Extinction rate of a population with infection, infection at distance 2, drift and gap filling

Each site of an infinite chain is empty (0) or holds a particle (1). Strings of adjacent sites change as follows, with * for any site, which stays as it is:
1 → 0 at rate 1
10 → 11 and 01 → 11 at rate 1 each
1*0 → 1*1 and 0*1 → 1*1 at rate 2 each
01 → 10 at rate 1
101 → 111 at rate 0.5
Bound the gap α above the empty state: the supremum of the rates at which the mean particle number decays exponentially from every finite start.

Bounds are rounded outwards (lower ones down, upper ones up).

Let [w] count the occurrences of a pattern w, with * for any site, and let a prime denote the expected rate of change. Empty sites can be eliminated, as in [10] = [1] − [11]. Then
[1]′ = 5[1] − 2[11] − 3.5[1*1] − 0.5[111]
[11]′ = 2[1] − [11] + 4[1*1] − 7[111] + 4[1**1] − 2[1*11] − 2[11*1]
[1*1]′ = 4[1] + 3[11] − 8[1*1] − 2[111] + 3[1**1] − 1.5[1*11] + 0.5[11*1] − [1111] + 4[1***1] − 4[1*1*1]
[111]′ = 6[11] + 2.5[1*1] − 12.5[111] + 3.5[1*11] + 4.5[11*1] − 7[1111] + 2[1**11] − 2[1*111] + 2[11**1] − 2[111*1]

Lower bounds. These equations need not close. It is enough to find a combination F, at least a multiple of the particle number, with F′ ≤ −γF in every finite configuration; then α ≥ γ.
- F = [1] has F′ = 5[1] − 2[11] − 3.5[1*1] − 0.5[111]. On the configurations 1, 11, 101, 111, 1001, 1011, 1101, 1111, −F′/F is −5.00, −4.00, −3.25, −2.33, −5.00, −3.17, −3.17, −1.50. In general −F′ + 5F = 2[11] + 3.5[101] + 4[111] ≥ 0, which does not show decay.
- F = 5[1] − 2[11] = 3[1] + 2[01] has F′ = 21[1] − 8[11] − 25.5[1*1] + 11.5[111] − 8[1**1] + 4[1*11] + 4[11*1]. On the configurations 1, 11, 101, 111, 1001, 1011, 1101, 1111, −F′/F is −4.20, −4.25, −1.65, −3.00, −3.40, −1.96, −1.96, −2.29. In general −F′ + 4.25F = 25.75[101] + 13.75[111] + 0.25[0010] + 8[1001] + 3.75[1011] + 4[1101] ≥ 0, which does not show decay.
- F = 50[1] − 46[11] − 35[1*1] + 35[111] = 4[1] + 11[01] + 35[001] has F′ = 18[1] + 51[11] + 8.5[1*1] − 70.5[111] − 289[1**1] + 267[1*11] + 232[11*1] − 210[1111] − 140[1***1] + 70[1**11] + 140[1*1*1] − 70[1*111] + 70[11**1] − 70[111*1]. On the configurations 1, 11, 101, 111, 1001, 1011, 1101, 1111, −F′/F is −0.36, −1.61, −0.68, −1.62, 2.53, −1.33, −0.82, −1.63. In general −F′ + 1.77F = 0.05[1] + 0.03[11] + 8.45[011] + 359.45[1001] + 8.55[1011] + 13.45[00010] + 57[01000] + 140[10001] + 56.55[10011] + 13[11001] ≥ 0, which does not show decay.

Upper bounds. Ending the process once its particles span more than 3 sites only speeds the decay. The shapes 1, 11, 101, 111 then have the generator G = [[−7,2,4,0], [2,−13,1,6], [2,1,−12.5,2.5], [0,2,1,−14]]. The vector f = (66, 25, 23, 8) has −Gf = (320, 122, 110.5, 39) ≤ 4.88f, so α ≤ 4.88. Widths 2, 4, 6, 9, 12 with f optimized give 6.40, 4.37, 3.65, 3.16, 2.92 (the last in 4 s).

An F with F′ ≥ −γF likewise gives α ≤ γ. Linear programs over the patterns up to each length, verified in integers, give:
length | α ≥ | α ≤ | seconds
1 | fails (≈ −5.0) | 1.00 | 0.2
2 | fails (≈ −4.2) | 0.500 | 0.2
3 | fails (≈ −1.7) | 0.113 | 0.2
4 | fails (≈ −0.81) | 0.0433 | 0.2
5 | fails (≈ −0.45) | 0.0164 | 0.3
6 | fails (≈ −0.27) | 0.00679 | 0.7
8 | fails (≈ −0.11) | 0.00124 | 11

So α ≤ 0.00124, and none of these lower bounds is positive.